A particle in a wavy disc with the harmonics 3, 4 and 6

A hard wall follows (1.5ρ cos t, ρ sin t), with ρ = 1 + 0.05 cos 3t − 0.05 cos 4t − 0.02 cos 6t. Bound the lowest eigenvalue λ of the continuum −∇² inside.

Bounds, including those on the sums u and v, are rounded outwards (lower ones down, upper ones up). Percentages come from the printed bounds.

The area is 1.50405π, so Faber–Krahn gives λ ≥ 3.845. In polar coordinates, these two sums solve −∇²ψ = k²ψ exactly, for k = 2.03 and 2.09:

u = J₀(2.03r) − 0.07 J₁(2.03r) cos θ + 0.66 J₂(2.03r) cos 2θ + 0.24 J₃(2.03r) cos 3θ − 0.29 J₄(2.03r) cos 4θ − 0.3 J₅(2.03r) cos 5θ − 5 J₆(2.03r) cos 6θ
v = J₀(2.09r) − 0.05 J₁(2.09r) cos θ + 0.59 J₂(2.09r) cos 2θ + 0.3 J₃(2.09r) cos 3θ − 0.33 J₄(2.09r) cos 4θ + 0.07 J₅(2.09r) cos 5θ − 3.9 J₆(2.09r) cos 6θ

Along the part of the wall that symmetry doesn't repeat, with each term rounded to three decimals and left out if that gives zero:

t | r, θ | u on the wall | v on the wall
0° | 1.470, 0.0° | −0.255 − 0.024 + 0.321 + 0.073 − 0.038 − 0.013 − 0.055 = 0.009 | −0.284 − 0.016 + 0.287 + 0.097 − 0.047 + 0.003 − 0.050 = −0.010
15° | 1.487, 10.1° | −0.266 − 0.023 + 0.301 + 0.065 − 0.030 − 0.008 − 0.029 = 0.010 | −0.294 − 0.015 + 0.269 + 0.085 − 0.037 + 0.002 − 0.026 = −0.016
30° | 1.455, 21.1° | −0.244 − 0.023 + 0.238 + 0.033 − 0.004 + 0.003 + 0.031 = 0.034 | −0.273 − 0.015 + 0.213 + 0.043 − 0.005 − 0.001 + 0.028 = −0.010
45° | 1.293, 33.7° | −0.109 − 0.027 + 0.117 − 0.011 + 0.018 + 0.007 + 0.026 = 0.021 | −0.144 − 0.018 + 0.107 − 0.015 + 0.022 − 0.002 + 0.023 = −0.027
60° | 1.094, 49.1° | 0.099 − 0.025 − 0.038 − 0.034 + 0.014 + 0.001 − 0.005 = 0.012 | 0.063 − 0.018 − 0.035 − 0.045 + 0.017 − 0.004 = −0.022
75° | 0.978, 68.1° | 0.232 − 0.015 − 0.167 − 0.028 − 0.002 − 0.004 = 0.016 | 0.198 − 0.011 − 0.154 − 0.037 − 0.001 + 0.001 − 0.004 = −0.008
90° | 0.970, 90.0° | 0.242 − 0.228 − 0.009 + 0.006 = 0.011 | 0.208 − 0.212 − 0.012 + 0.005 = −0.011
105° | 1.052, 111.9° | 0.147 + 0.015 − 0.182 + 0.033 − 0.001 + 0.003 − 0.006 = 0.009 | 0.111 + 0.010 − 0.168 + 0.044 − 0.001 − 0.001 − 0.005 = −0.010
120° | 1.209, 130.9° | −0.025 + 0.023 − 0.041 + 0.042 + 0.019 − 0.002 − 0.008 = 0.008 | −0.061 + 0.016 − 0.038 + 0.056 + 0.024 + 0.001 − 0.007 = −0.009
135° | 1.384, 146.3° | −0.189 + 0.024 + 0.121 + 0.013 + 0.022 − 0.010 + 0.037 = 0.018 | −0.221 + 0.016 + 0.110 + 0.017 + 0.027 + 0.003 + 0.034 = −0.014
150° | 1.455, 158.9° | −0.244 + 0.023 + 0.238 − 0.033 − 0.004 − 0.003 + 0.031 = 0.008 | −0.273 + 0.015 + 0.213 − 0.043 − 0.005 + 0.001 + 0.028 = −0.064
165° | 1.383, 169.9° | −0.188 + 0.028 + 0.296 − 0.057 − 0.024 + 0.006 − 0.019 = 0.042 | −0.221 + 0.019 + 0.267 − 0.075 − 0.030 − 0.002 − 0.018 = −0.060
180° | 1.320, 180.0° | −0.133 + 0.031 + 0.309 − 0.060 − 0.027 + 0.008 − 0.031 = 0.097 | −0.168 + 0.021 + 0.280 − 0.080 − 0.034 − 0.002 − 0.028 = −0.011

A fine grid with a bound on the second derivative proves u ≥ 0.0074 and v ≤ −0.0074 on the whole wall. As v(0) = 1, a nodal domain of v lies inside, so λ ≤ 2.09² = 4.3681. If u were negative somewhere inside, that nodal domain would have the level 2.03², and so by Faber–Krahn an area of at least 1.403π. For r ≤ 0.35, |Jₘ(x)| ≤ (x/2)ᵐ/m! gives u ≥ J₀(0.7105) − 0.069 > 0. The remaining area 1.38155π is too small. So u is positive, and by Barta λ ≥ 2.03² = 4.1209. Linear programs for the coefficients, which must leave a margin for the gaps in the grid, give:

highest order | lower | upper | gap/upper | time
0 | 2.60 | 6.26 | 58% | 0.2 s
1 | 2.67 | 6.15 | 57% | 0.4 s
2 | 3.91 | 4.88 | 20% | 0.3 s
4 | 4.06 | 4.41 | 7.9% | 0.4 s
7 | 4.192 | 4.292 | 2.3% | 0.5 s
11 | 4.222 | 4.266 | 1.0% | 0.9 s
17 | 4.237 | 4.253 | 0.38% | 1.2 s

The best lower bound, 4.237, beats Faber–Krahn by 10%.